Three qubits on a triangle with antisymmetric exchange, and one mode with longitudinal coupling

With Pauli matrices X, Y, Z and an untruncated oscillator a, in units of a's quantum,
H = −0.25(X₁Z₂ − Z₁X₂ − X₁Z₃ + Z₁X₃ + X₂Z₃ − Z₂X₃) + a†a + 0.5Z₂(a + a†).
Bound the ground energy E from below, by sums of squares and by constraints on the ground state's moments.

Bounds are rounded outwards (lower ones down, upper ones up). Gaps and percentages come from the printed numbers, unless stated otherwise.

H is real and commutes with Y₁Y₂Y₃(−1)^(a†a). A Ritz state with up to 8 quanta gives E ≤ −1.05962640, which is S ≈ 0.194 below the uncoupled level at −0.866. Dropping the square A†A with A = 0.5Z₂ + a leaves −0.25 − 0.25(X₁Z₂ − Z₁X₂ − X₁Z₃ + Z₁X₃ + X₂Z₃ − Z₂X₃), so E ≥ −1.1161, a gap of 0.29 S.

Any other squares A†A may be dropped too, if what remains acts on the qubits alone. Letting A combine a, a† and qubit operators of the same symmetry gives −1.0647, closing 91% of that gap. Further terms in A, the best pair first, with the runners-up in brackets:
Z₁X₂a and Z₁X₂a†: −1.0624, 95% closed (in their place, the pair with X₂Z₃a would reach about −1.0624 and that with X₁X₂a −1.0631).
Z₁Z₃a and Z₁Z₃a†: −1.0617, 96% closed (in their place, the pair with X₂Z₃a would reach about −1.0617 and that with X₁Z₃a −1.0618).
X₁X₃a and X₁X₃a†: −1.0610, 98% closed (in their place, the pair with Y₁Y₃a would reach about −1.0610 and that with X₂Z₃a −1.0612).
Y₁Y₃a and Y₁Y₃a†: −1.06008, 99% closed (in their place, the pair with X₁Z₃a would reach about −1.06036 and that with iY₁Z₂Z₃a −1.06036).
X₂Z₃a and X₂Z₃a†: −1.05977, 99.7% closed (in their place, the pair with X₁X₂a would reach about −1.05989 and that with Y₂Y₃a −1.05989).

Allowing every A that is linear in the oscillator is the same as minimizing ⟨H⟩ over moments of degree 2 with all ⟨A†A⟩ ≥ 0, and gives −1.05975. An eigenstate also has ⟨[H, O]⟩ = 0, which that optimum violates. Of the most violated cases, these four gain most, with shares from unrounded bounds:
[H, Z₁Z₃a²] = −Z₁Z₂Z₃a − 0.5i(Y₁a² − Y₃a²) − 2Z₁Z₃a² + 0.5i(Y₁Z₂Z₃a² − Z₁Z₂Y₃a²) has the mean 0.013. Imposed alone, it closes 24% of what is left.
[H, iY₁a²] = −iY₁Z₂a − 2iY₁a² + 0.5(X₁X₂a² + Z₁Z₂a² − X₁X₃a² − Z₁Z₃a²) has the mean 0.0082. Imposed alone, it closes 14% of what is left.
[H, iY₁Z₂Z₃a²] = −iY₁Z₃a − 0.5(Y₁Y₂a² + Z₁Z₂a² − Y₁Y₃a² − Z₁Z₃a²) − 2iY₁Z₂Z₃a² has the mean −0.0082. Imposed alone, it closes 14% of what is left.
[H, iY₃a²] = −iZ₂Y₃a − 2iY₃a² + 0.5(X₁X₃a² + Z₁Z₃a² − X₂X₃a² − Z₂Z₃a²) has the mean −0.0082. Imposed alone, it closes 14% of what is left.
A ground state has ⟨O†[H, O]⟩ ≥ 0 as well, since O cannot lower its energy. One case limits the fourth moment:
O = a²: ⟨Z₂a†²a + 2a†²a²⟩ ≤ 0.

In the table O runs over the products whose commutator fits the degree, and ⟨Oᵢ†[H, Oⱼ]⟩ is a positive matrix.
constraints | moments | lower bound | gap/S | time
degree 2: squares | 95 | −1.05975 | 6.4e-4 | 30 ms
and [H, O] | 95 | −1.059650 | 1.2e-4 | 40 ms
and O†[H, O] | 95 | −1.05962680* | 2.1e-6 | 0.4 s
degree 4: squares alone | 239 | −1.05975 | 6.4e-4 | 0.3 s
and O†[H, O] for O = a² | 239 | −1.0596276 | 6.2e-6 | 0.2 s
and [H, O] | 239 | −1.05962679 | 2.0e-6 | 0.3 s
and O†[H, O] | 239 | −1.05962645* | 2.6e-7 | 5 s
*Proved, but the solver was too inaccurate to tell whether these constraints give more.
Squares of degree 4 alone gain nothing, as their quartic terms cannot cancel. The solver's residuals are bounded with the ground state's ‖aᵏψ‖ ≤ 0.5ᵏ, which follows from taking those powers for O. Maximizing ⟨H⟩ under the last row's constraints gives E ≤ −1.0596263 with no trial state.

With ⟨H⟩ held below the Ritz bound, the sixth row encloses these moments of the equal mixture of ground states:
moment | first row's optimum (uncertified) | proved
⟨X₁Z₂⟩ | 0.630 | [0.6300, 0.6301]
⟨Z₁X₂⟩ | −0.406 | [−0.4058, −0.4057]
⟨X₁Z₃⟩ | −0.630 | [−0.6301, −0.6300]
⟨Z₁X₃⟩ | 0.630 | [0.6300, 0.6301]
⟨X₂Z₃⟩ | 0.406 | [0.4057, 0.4058]
⟨Z₂X₃⟩ | −0.630 | [−0.6301, −0.6300]
⟨Z₂a⟩ | −0.412 | [−0.4112, −0.4111]
⟨a²⟩ | 0.206 | [0.2055, 0.2056]
⟨a†a⟩ | 0.185 | [0.1843, 0.1844]